Exact dimer ground states of a spin-1 chain with one dimer per cell

Each cell n ∈ ℤ has spins aₙ and bₙ of length 1 (ħ = 1), in that order. With Tₙ = aₙ + bₙ,

H = D + λV, D = Σₙ 0.5 Tₙ², V = Σₙ [bₙ·Tₙ₊₁ + aₙ₊₁·Tₙ + 2 bₙ₊₁·Tₙ].

Singlets on these dimers have energy 0. Bracket the range −λ₋ ≤ λ ≤ λ₊ in which no state is lower.

Bounds are rounded outwards (lower ones down, upper ones up), but values after ≈ are rounded to the nearest. Percentages come from the printed bounds.

If C is a spin, or a sum of spins, outside a dimer of total spin T, and has length at most ℓ, then −r T²/2 ≤ C·T ≤ ℓ T²/2, with r = 1 for ℓ = ½ and ℓ + 1 otherwise, the triplet being the worst case. H ≥ 0 as long as each dimer's term in D pays for its terms in λV.

For λ > 0, the terms of V, grouped by dimer, obey (bₙ₋₁ + aₙ₊₁ + bₙ₊₁)·Tₙ + bₙ₊₁·Tₙ ≥ −(4 + 2) Tₙ²/2, so λ₊ ≥ 1/6. H is also the sum of the translates of

0.1 T₁² + 0.3 T₂² + 0.1 T₃² + λ[0.2 b₁·T₂ + 0.8 b₂·T₃ + 0.5 a₂·T₁ + 0.5 a₃·T₂ + 1.3 b₂·T₁ + 0.7 b₃·T₂],

which on a₁…b₃ first turns negative at |λ| = 0.3624 for total spin 0, 0.2956 for 1, 0.2945 for 2 and 0.3049 for 3 (and no sooner for any other), so λ₊ ≥ 0.294.

Any state with ⟨λV⟩ < 0 wins once |λ| > ⟨D⟩/|⟨V⟩|. Trial states that gained little or nothing are left out. As a product state that repeats every two cells, couple b₂ + a₄ (spin 2) with b₃ to total spin 1, pointing down, so that, for example, ⟨b₂·b₃⟩ = −3/2, ⟨bᶻ₂⟩ = −3/4 and ⟨bᶻ₃⟩ = 1/2; point a₁ up. Per cell this has ⟨D⟩ = 81/32 and ⟨V⟩ = −111/16, so λ₊ ≤ 27/74 ≈ 0.3649. The best state of a finite run, with singlets elsewhere, gives λ₊ ≤ 0.3604 on a₁…b₄ (total spin 1). Matrix-product states of bond dimension χ give λ₊ ≤ 2.9831/9.3628 ≤ 0.3187 (χ = 4), 2.9693/9.4456 ≤ 0.3144 (χ = 8) and 2.9525/9.4145 ≤ 0.3137 (χ = 16). The shares printed above for a₁…b₃ are rounded, so its optimized bound below is higher. Sharing each term among its copies in a cluster, equally or optimally, gives these lower bounds on λ₊:

best cluster tried of each length | equal shares | optimized | short of 0.3137 by | time
a₁…b₂ | 0.2499 | 0.2499 | 20% | 0.03 s
b₁…b₃ | 0.249 | 0.253 | 19% | 0.05 s
a₁…b₃ | 0.260 | 0.295 | 6.0% | 0.09 s
b₁…b₄ | 0.261 | 0.295 | 6.0% | 0.3 s
a₁…b₄ | 0.270 | 0.2999 | 4.4% | 5 s

So 0.2999 ≤ λ₊ ≤ 0.3137. The lower bound comes from the row a₁…b₄, and the upper from the state with χ = 16, by separate certificates that are not printed.

For λ < 0, the terms of −V, grouped by dimer, obey −(bₙ₋₁ + aₙ₊₁ + bₙ₊₁)·Tₙ − bₙ₊₁·Tₙ ≥ −(3 + 1) Tₙ²/2, so λ₋ ≥ 1/4. H is also the sum of the translates of

0.25 T₁² + 0.25 T₂² + λ[b₁·T₂ + a₂·T₁ + 2 b₂·T₁],

which on a₁…b₂ first turns negative at |λ| = 0.6473 for total spin 1, 0.4364 for 2, 0.4365 for 3 and 0.3750 for 4 (and no sooner for any other), so λ₋ ≥ 0.375.

As a product state that repeats every cell, point a₁, b₁ up. Per cell this has ⟨D⟩ = 3 and ⟨V⟩ = 8, so λ₋ ≤ 3/8 ≈ 0.3750. So λ₋ = 3/8 exactly.